Anticommuting sets for a cluster–Ising model on an open chain of six sites

Each site has a spin ½ with Pauli matrices X, Y, Z, and a string is a product of these. Enclose the lowest eigenvalue E₀ of
  (a) H = −X₁Z₂ − Z₁X₂Z₃ − Z₂X₃Z₄ − Z₃X₄Z₅ − Z₄X₅Z₆ − Z₅X₆ − X₁X₂ − X₂X₃ − X₃X₄ − X₄X₅ − X₅X₆
  (b) H = −4X₁Z₂ − 2Z₁X₂Z₃ − 2Z₂X₃Z₄ − 2Z₃X₄Z₅ − 2Z₄X₅Z₆ − 4Z₅X₆ + 3Z₁Z₂ + 3Z₂Z₃ + 2Z₃Z₄ + 3Z₄Z₅ + 3Z₅Z₆

Bounds are rounded outwards (lower ones down, upper ones up). Percentages come from the rounded numbers as printed.

(a) Giving each term its own lowest eigenvalue, E₀ ≥ −11. These terms anticommute:
  X₁Z₂ with X₁X₂, X₂X₃
  Z₁X₂Z₃ with X₁X₂, X₂X₃, X₃X₄
  Z₂X₃Z₄ with X₁X₂, X₂X₃, X₃X₄, X₄X₅
  Z₃X₄Z₅ with X₂X₃, X₃X₄, X₄X₅, X₅X₆
  Z₄X₅Z₆ with X₃X₄, X₄X₅, X₅X₆
  Z₅X₆ with X₄X₅, X₅X₆
A sum Σ aP of mutually anticommuting strings squares to Σ a², so it is at least −√(Σ a²). Splitting the terms into such groups,
  −X₁X₂ − X₁Z₂ ≥ −√(1 + 1) = −√2
  −X₂X₃ − Z₁X₂Z₃ ≥ −√(1 + 1) = −√2
  −X₃X₄ − Z₂X₃Z₄ ≥ −√(1 + 1) = −√2
  −X₄X₅ − Z₃X₄Z₅ ≥ −√(1 + 1) = −√2
  −X₅X₆ − Z₅X₆ ≥ −√(1 + 1) = −√2
  −Z₄X₅Z₆ ≥ −1
and E₀ ≥ −1 − 5√2 ≥ −8.0711.

Putting a = ⟨P⟩ gives Σ⟨P⟩² ≤ 1 on any such set. These inequalities can be added with weights, even where the sets overlap. The weighted sets
  2 × {X₁Z₂, X₁X₂}
  3 × {X₁Z₂, X₂X₃}
  4 × {Z₁X₂Z₃, X₁X₂}
  1 × {Z₁X₂Z₃, X₃X₄}
  5 × {Z₂X₃Z₄, X₃X₄}
  3 × {Z₃X₄Z₅, X₂X₃}
  2 × {Z₃X₄Z₅, X₅X₆}
  1 × {Z₅X₆, X₄X₅}
  4 × {Z₅X₆, X₅X₆}
  5 × {Z₄X₅Z₆, X₄X₅}
add up to 5⟨X₁Z₂⟩² + 5⟨Z₁X₂Z₃⟩² + 5⟨Z₂X₃Z₄⟩² + 5⟨Z₃X₄Z₅⟩² + 5⟨Z₄X₅Z₆⟩² + 5⟨Z₅X₆⟩² + 6⟨X₁X₂⟩² + 6⟨X₂X₃⟩² + 6⟨X₃X₄⟩² + 6⟨X₄X₅⟩² + 6⟨X₅X₆⟩² ≤ 30. By Cauchy–Schwarz, with each squared coupling divided by its coefficient in that sum,
  ⟨H⟩² ≤ 30·(1/5 + 1/5 + 1/5 + 1/5 + 1/5 + 1/5 + 1/6 + 1/6 + 1/6 + 1/6 + 1/6) = 61,
so E₀ ≥ −√61 ≥ −7.8103.

For an upper bound, start from the state with X₁Z₂ = Z₁X₂Z₃ = Z₂X₃Z₄ = Z₃X₄Z₅ = Z₅X₆ = Z₄X₅Z₆ = 1. With c = cos θ and s = sin θ, U = exp(iθG/2) has U†PU = cP + i·sPG if P anticommutes with G. Apply U in turn for
  G = Y₂, c₁ = 24/25, s₁ = −7/25
  G = Y₅, c₂ = 24/25, s₂ = −7/25
  G = Z₂Y₄, c₃ = 24/25, s₃ = −7/25
  G = X₁Y₂X₃, c₄ = 24/25, s₄ = −7/25
Only products of the fixed strings have nonzero means in the starting state, so ⟨X₁Z₂⟩ = c₁c₄ = 576/625, ⟨Z₁X₂Z₃⟩ = ⟨Z₂X₃Z₄⟩ = c₁c₃c₄ = 13824/15625, ⟨Z₃X₄Z₅⟩ = c₂c₃c₄ = 13824/15625, ⟨Z₄X₅Z₆⟩ = c₂c₃ = 576/625, ⟨Z₅X₆⟩ = c₂ = 24/25, ⟨X₁X₂⟩ = −s₁c₃c₄ = 4032/15625, ⟨X₂X₃⟩ = −c₁s₄ = 168/625, ⟨X₃X₄⟩ = −c₁s₃ = 168/625, ⟨X₄X₅⟩ = 0, ⟨X₅X₆⟩ = −s₂ = 7/25. This gives ⟨H⟩ = −576/625 − 13824/15625 − 13824/15625 − 13824/15625 − 576/625 − 24/25 − 4032/15625 − 168/625 − 168/625 − 7/25 ≤ −6.5330.

Hence −7.8103 ≤ E₀ ≤ −6.5330, a gap of 20% of the trial energy's depth below the spectrum's mean (at 0). Numerically (uncertified) E₀ ≈ −6.8602, so the lower bound has 74% of the slack. In the numerical ground state the sets have Σ⟨P⟩² ≈ 0.91, 0.87, 0.85, 0.79, 0.68, 0.70, 0.75, 0.87, 0.91, 0.81. Equality in the bound would need, among other things, ⟨X₃X₄⟩ ≈ 0.64, ⟨X₂X₃⟩ ≈ 0.64 and ⟨X₄X₅⟩ ≈ 0.64, where that state has 0.38, 0.41 and 0.41.

(b) Term by term, E₀ ≥ −30. These terms anticommute:
  X₁Z₂ with Z₁Z₂
  Z₁X₂Z₃ with Z₁Z₂, Z₂Z₃
  Z₂X₃Z₄ with Z₂Z₃, Z₃Z₄
  Z₃X₄Z₅ with Z₃Z₄, Z₄Z₅
  Z₄X₅Z₆ with Z₄Z₅, Z₅Z₆
  Z₅X₆ with Z₅Z₆
Grouping the terms,
  −4X₁Z₂ + 3Z₁Z₂ ≥ −√(16 + 9) = −5
  3Z₂Z₃ − 2Z₂X₃Z₄ ≥ −√(9 + 4) = −√13
  2Z₃Z₄ − 2Z₃X₄Z₅ ≥ −√(4 + 4) = −2√2
  3Z₄Z₅ − 2Z₄X₅Z₆ ≥ −√(9 + 4) = −√13
  −4Z₅X₆ + 3Z₅Z₆ ≥ −√(16 + 9) = −5
  −2Z₁X₂Z₃ ≥ −2
and E₀ ≥ −12 − 2√2 − 2√13 ≥ −22.0396.

The weighted sets
  7 × {X₁Z₂, Z₁Z₂}
  4 × {Z₁X₂Z₃, Z₂Z₃}
  2 × {Z₂X₃Z₄, Z₂Z₃}
  2 × {Z₂X₃Z₄, Z₃Z₄}
  2 × {Z₃X₄Z₅, Z₃Z₄}
  2 × {Z₃X₄Z₅, Z₄Z₅}
  4 × {Z₄X₅Z₆, Z₄Z₅}
  7 × {Z₅X₆, Z₅Z₆}
add up to 7⟨X₁Z₂⟩² + 4⟨Z₁X₂Z₃⟩² + 4⟨Z₂X₃Z₄⟩² + 4⟨Z₃X₄Z₅⟩² + 4⟨Z₄X₅Z₆⟩² + 7⟨Z₅X₆⟩² + 7⟨Z₁Z₂⟩² + 6⟨Z₂Z₃⟩² + 4⟨Z₃Z₄⟩² + 6⟨Z₄Z₅⟩² + 7⟨Z₅Z₆⟩² ≤ 30. By Cauchy–Schwarz,
  ⟨H⟩² ≤ 30·(16/7 + 4/4 + 4/4 + 4/4 + 4/4 + 16/7 + 9/7 + 9/6 + 4/4 + 9/6 + 9/7) = 3180/7,
so E₀ ≥ −21.3140.

For an upper bound, take these blocks side by side (unnormalized, with Z = 1 on ↑):
  |↑↑↑⟩ − |↑↑↓⟩ + 7|↑↓↑⟩ + |↑↓↓⟩ + 2|↓↑↑⟩ − |↓↑↓⟩ − 4|↓↓↑⟩ − |↓↓↓⟩ on sites 1, 2 and 3, with ⟨Z₃⟩ = 33/37, ⟨X₁Z₂⟩ = 32/37, ⟨Z₁Z₂⟩ = −18/37, ⟨Z₂X₃⟩ = −14/37, ⟨Z₂Z₃⟩ = −30/37, ⟨Z₁X₂Z₃⟩ = 17/37
  |↑↑↑⟩ + |↑↑↓⟩ + |↑↓↑⟩ − |↑↓↓⟩ + 4|↓↑↑⟩ + 7|↓↑↓⟩ − 2|↓↓↑⟩ + |↓↓↓⟩ on sites 4, 5 and 6, with ⟨Z₄⟩ = −33/37, ⟨X₄Z₅⟩ = 14/37, ⟨Z₄Z₅⟩ = −30/37, ⟨Z₅X₆⟩ = 32/37, ⟨Z₅Z₆⟩ = −18/37, ⟨Z₄X₅Z₆⟩ = 17/37
A term's mean is the product of its parts' means in the blocks. This gives ⟨H⟩ = −4·(32/37) − 2·(17/37) − 2·(−14/37)·(−33/37) − 2·(33/37)·(14/37) − 2·(17/37) − 4·(32/37) + 3·(−18/37) + 3·(−30/37) + 2·(33/37)·(−33/37) + 3·(−30/37) + 3·(−18/37) ≤ −19.4813.

Hence −21.3140 ≤ E₀ ≤ −19.4813, a gap of 9.4% of the trial energy's depth below the spectrum's mean (at 0). Numerically E₀ ≈ −20.2930, so the lower bound has 56% of the slack. In the ground state the sets have Σ⟨P⟩² ≈ 0.99, 0.89, 0.85, 0.77, 0.77, 0.85, 0.89, 0.99. Equality in the bound would need, among other things, ⟨Z₁Z₂⟩ ≈ −0.60, ⟨Z₅Z₆⟩ ≈ −0.60 and ⟨Z₂X₃Z₄⟩ ≈ 0.70, where that state has −0.50, −0.50 and 0.60.